When does the tail 1/r⁶ + 4/r¹² outside a hard core first bind in the d wave? Pointwise and averaged bounds

Take H = −∇² − g v(r) (ħ = 1, mass ½) in the continuum in three dimensions, with v(r) = 1/r⁶ + 4/r¹² outside a hard core at r = 1, where the wavefunction vanishes. Bound states with ℓ = 2 appear at g = g₁, g₂, …. Write the radial function at zero energy as f/r³, and bound g₁ by iterating from f₀ = 1 − 1/r. Compare the start 1 − 1/r⁴, and the case of ℓ = 3.

Bounds are rounded outwards (lower ones down, upper ones up), and Temple's parameter ρ is rounded down. Errors and gaps come from the printed numbers.

Let h = Gf be the bounded solution of −h″ + 4h′/r = v f with h(1) = 0. G has a positive kernel and eigenvalues 1/gⱼ, so g₁ lies between the extremes of f/Gf for any positive f (Collatz–Wielandt). Put fₙ₊₁ = Gfₙ.

v f₀ = 1/r⁶ − 1/r⁷ + 4/r¹² − 4/r¹³
f₁ = 29/2475 − 1/(36r⁴) + 1/(50r⁵) − 2/(75r¹⁰) + 1/(44r¹¹)
f₀/f₁ has an interior minimum just above 31.8 at r ≈ 1.1, and has its maximum 1/(29/2475) = 2475/29 ≈ 85.345 at r = ∞. Then f₂, f₃ and f₄ are found in the same way, but not written out.

G is symmetric, so aᵢ₊ⱼ = ∫₁^∞ v fᵢ fⱼ dr/r⁴ depends only on i + j, and each aₖ/aₖ₊₁ is a Rayleigh quotient above g₁.
a₀ = 1/9 − 1/5 + 1/11 + 4/15 − 1/2 + 4/17 = 67/16830 ≈ 0.003980986
a₁ = 161761/1400490000 ≈ 0.0001155031, a₀/a₁ ≈ 34.46648
a₂ ≈ 3.3795558×10⁻⁶, a₁/a₂ ≈ 34.17702
a₃ ≈ 9.9088035×10⁻⁸, a₂/a₃ ≈ 34.10660
a₄ ≈ 2.9068522×10⁻⁹, a₃/a₄ ≈ 34.08774

Temple's inequality needs a number ρ ≤ g₂. Here Tr G = ∫₁^∞ r v (1 − 1/r⁵) dr/5 = 49/900 ≈ 0.054444, so g₁ ≤ a₁/a₂ ≤ 34.18 gives g₂ ≥ 1/(49/900 − 1/34.18) ≥ 39.7. Likewise Tr G² ≈ 0.00096742 gives g₂ ≥ 94.7. With ρ = 94.7, g₁ ≥ (ρaₖ₊₁ − aₖ)/(ρaₖ₊₂ − aₖ₊₁) if the numerator is positive, and k = 0 gives about 0.00695716/0.000204541. The row for fₙ gives the extremes of fₙ₋₁/fₙ, and then Temple's lower and Rayleigh's upper bound from the unrounded moments up to a₂ₙ, each pair with its relative gap.

iterate | least ratio | greatest | gap/g₁ | Temple | Rayleigh | gap/g₁
f₁ | 31.8 | 85.4 | 157% | 34.013 | 34.178 | 0.48%
f₂ | 33.30 | 38.2 | 14% | 34.0771 | 34.0878 | 0.031%
f₃ | 33.76 | 34.92 | 3.4% | 34.08002 | 34.08090 | 0.0026%
f₄ | 33.97 | 34.30 | 0.97% | 34.080231 | 34.080307 | 0.00022%

A validated node count gives 34.0802500 < g₁ < 34.0802501, and g₂ ≈ 114.7. Measured from the middle of that interval, the last step divided the least ratio's error by 2.9 and Rayleigh's by 11. Knowing g₂ ≥ 114 would raise Temple's bound at f₂ to 34.07970, and cut its error from 0.0092% to 0.0016%.

Starting instead from f₀ = 1 − 1/r⁴:
v f₀ = 1/r⁶ − 1/r¹⁰ + 4/r¹² − 4/r¹⁶
f₁ = 92717/3112200 − 1/(36r⁴) + 1/(104r⁸) − 2/(75r¹⁰) + 2/(133r¹⁴)
f₀/f₁ has an interior minimum just above 32.9 at r ≈ 1.4, and has its maximum, from the slopes, 4/(1004/11115) = 11115/251 ≈ 44.283 at r = 1. Then f₂ is found in the same way, but not written out.
a₀ = 1/9 − 2/13 + 4/15 + 1/17 − 8/19 + 4/23 = 154784/4345965 ≈ 0.03561557
a₁ ≈ 0.0010423677, a₀/a₁ ≈ 34.16795
a₂ ≈ 0.000030567273, a₁/a₂ ≈ 34.10078
So a₁/a₂ gives g₁ ≤ 34.101, an error of 0.061% instead of 0.29%, and f₁/f₂ lies between 33.61 and 35.3, a gap of 5.0% instead of 14%.

For ℓ = 3, the radial function is f/r⁴, −h″ + 6h′/r = v f with h(1) = 0, and aᵢ₊ⱼ = ∫₁^∞ v fᵢ fⱼ dr/r⁶. From f₀ = 1 − 1/r:
v f₀ = 1/r⁶ − 1/r⁷ + 4/r¹² − 4/r¹³
f₁ = 79/8415 − 1/(44r⁴) + 1/(60r⁵) − 2/(85r¹⁰) + 2/(99r¹¹)
f₀/f₁ has an interior minimum just above 40.6 at r ≈ 1.1, and has its maximum 1/(79/8415) = 8415/79 ≈ 106.52 at r = ∞. Then f₂ is found in the same way, but not written out.
a₀ = 1/11 − 1/6 + 1/13 + 4/17 − 4/9 + 4/19 = 2113/831402 ≈ 0.002541490
a₁ ≈ 0.000059415616, a₀/a₁ ≈ 42.77478
a₂ ≈ 1.3951349×10⁻⁶, a₁/a₂ ≈ 42.58772
a₃ ≈ 3.2792951×10⁻⁸, a₂/a₃ ≈ 42.54374
a₄ ≈ 7.7101671×10⁻¹⁰, a₃/a₄ ≈ 42.53209
Tr G² = 586457/925279740 ≈ 0.00063382 and g₁ ≤ a₁/a₂ ≤ 42.59 allow ρ = 110. Temple's quotient at f₂ is about (2.21209×10⁻⁶)/(5.20189×10⁻⁸), so the moments give 42.5247 ≤ g₁ ≤ 42.5321, while f₁/f₂ lies between 41.99 and 47.5. These gaps are 0.017% and 13% of the node count's g₁ ≈ 42.53.